The π–π dispersion coefficient between pyridazine and phenylborane

Pyridazine, C₄H₄N₂, is the planar ring N–N–CH–CH–CH–CH, numbered 1 to 6 in that order. The ring atoms lie on a circle in the yz plane, with z pointing from its centre to the middle of N1–N2 and numbers increasing from +z towards +y, and outside bonds are radial. Its bonds, and their symmetric copies, are N1–N2 = 1.32, N2–C3 = 1.33, C3–C4 = 1.40, C4–C5 = 1.39 and C–H = 1.09 Å. It is described by 6 π electrons (36 more are frozen) in 6 orbitals: π₁² π₂² π₃² of Hartree–Fock (RHF) in cc-pVDZ, and the 3 virtual π combinations closest to the STO-3G space.

Phenylborane, C₆H₇B, is the planar ring C(BH₂)–CH–CH–CH–CH–CH, numbered 1 to 6 in that order, with B7 on C1. The ring atoms lie on a circle in the yz plane, with z pointing from its centre to C1 and numbers increasing from +z towards +y, and outside bonds are radial (120° angles within substituents). Its bonds, and their symmetric copies, are C1–C2 = 1.41, C2–C3 = 1.40, C3–C4 = 1.40, C1–B7 = 1.54, B–H = 1.19 and C–H = 1.09 Å. It is described by 6 π electrons (42 more are frozen) in 7 orbitals: π₁² π₂² π₃² of Hartree–Fock (RHF) in cc-pVDZ, and the 4 virtual π combinations closest to the STO-3G space.

Each is in the lowest totally symmetric singlet state of its Coulomb Hamiltonian, whose rounded integrals define a finite-basis problem. Let s and ω be the squared transition dipoles along an axis i and the excitation energies of pyridazine, s′ and ω′ those of phenylborane along j, and X_ij = Σss′/(ω + ω′). Bound the dispersion energy −C₆/R⁶ in atomic units from moments of the two spectra. Bounds are rounded outwards. Widths are taken from the printed bounds; other table entries, intermediate steps and diagnostics use unrounded values.

As exceptions, the intervals for C₆, the geometric mean and Tang's rule come from other printed intervals. So does any percentage after “at least”, which is rounded down.

In each energy, 1/(ω + ω′) has derivatives of alternating sign. So Gauss's rule from k Lanczos steps (a₁ is the mean ω, b₁ its spread) bounds X from below, and Radau's, with one more line at the gap Δ, from above. The ground states and gaps come from untimed diagonalizations, and are then verified. Each row gives a spectrum's main excitation, its moments, and both rules as strengths at energies (π orbitals give no dipole along x):
spectrum | largest part | Δ | Σs | a₁ | b₁ | Radau, k = 1 | a₂ | Gauss, k = 2
pyridazine, y | 46% π₃ → π₅ | 0.361 | 4.134 | 0.4467 | 0.0742 | 1.770 at 0.3610, 2.364 at 0.5109 | 0.9305 | 4.043 at 0.4356, 0.091 at 0.9416
pyridazine, z | 49% π₃ → π₄ | 0.240 | 4.042 | 0.4506 | 0.0732 | 0.435 at 0.2400, 3.607 at 0.4760 | 0.8355 | 3.910 at 0.4371, 0.132 at 0.8490
phenylborane, z | 56% π₂ → π₄ | 0.313 | 6.053 | 0.3806 | 0.0859 | 3.740 at 0.3130, 2.314 at 0.4898 | 0.6760 | 5.643 at 0.3574, 0.410 at 0.6992
phenylborane, y | 43% π₂ → π₅ | 0.229 | 4.398 | 0.4334 | 0.0830 | 0.622 at 0.2290, 3.776 at 0.4671 | 0.7378 | 4.129 at 0.4123, 0.268 at 0.7589

The gaps alone give X_yz ≤ 4.134×6.053/(0.361 + 0.313) ≈ 37.2, and the means give X_yz ≥ 4.134×6.053/(0.4467 + 0.3806) ≈ 30.2. The two-line Radau spectra give X_yz ≤ 1.770×3.740/0.6740 + 1.770×2.314/0.8508 + 2.364×3.740/0.8239 + 2.364×2.314/1.0007 ≈ 30.9, and the Gauss ones X_yz ≥ 4.043×5.643/0.7930 + 4.043×0.410/1.1348 + 0.091×5.643/1.2990 + 0.091×0.410/1.6408 ≈ 30.6. Averaged over orientations, C₆ = ⅔(X_yz + X_yy + X_zz + X_zy).
k | Lanczos ms | X_yz | X_yy | X_zz | X_zy | C₆ | width/middle
1 | 0.6 | [30.25, 30.84] | [20.65, 21.05] | [29.43, 30.06] | [20.10, 20.53] | [66.9, 68.4] | 2.2%
2 | 1 | [30.651, 30.679] | [20.890, 20.910] | [29.834, 29.871] | [20.338, 20.363] | [67.808, 67.882] | 0.11%
3 | 1 | [30.6725, 30.6745] | [20.9028, 20.9047] | [29.8613, 29.8648] | [20.3543, 20.3569] | [67.8606, 67.8673] | 0.0099%

From k = 2, taking only pyridazine to k = 3 closes 30% of the unrounded width, and taking only phenylborane there closes 60%.

At a fixed orientation, the pair of axes along the separation (listed first) counts four times and each transverse pair once. For example:
axes of pyridazine | parallel axes of phenylborane | C₆ | k = 3
x, y, z | x, y, z | X_yy + X_zz | [50.7641, 50.7695]
x, y, z | x, z, y | X_yz + X_zy | [51.0268, 51.0314]
x, y, z | z, x, y | X_zy | [20.3543, 20.3569]
x, y, z | y, x, z | X_zz | [29.8613, 29.8648]
z, x, y | x, y, z | X_yz | [30.6725, 30.6745]
z, x, y | x, z, y | X_yy | [20.9028, 20.9047]
z, x, y | z, x, y | X_yy + 4X_zz | [140.348, 140.364]

With up to 14 steps, the like pairs' coefficients are C in [50.148, 50.149] (pyridazine) and C′ in [92.218, 92.219] (phenylborane). Their geometric mean, [68.004, 68.006], is an upper bound by Cauchy–Schwarz, and is at least 0.20% too high. With the mean polarizabilities α in [12.343, 12.344] and α′ in [17.943, 17.944], Tang's rule 2CC′/(Cα′/α + C′α/α′) gives [67.839, 67.842], at least 0.027% too low.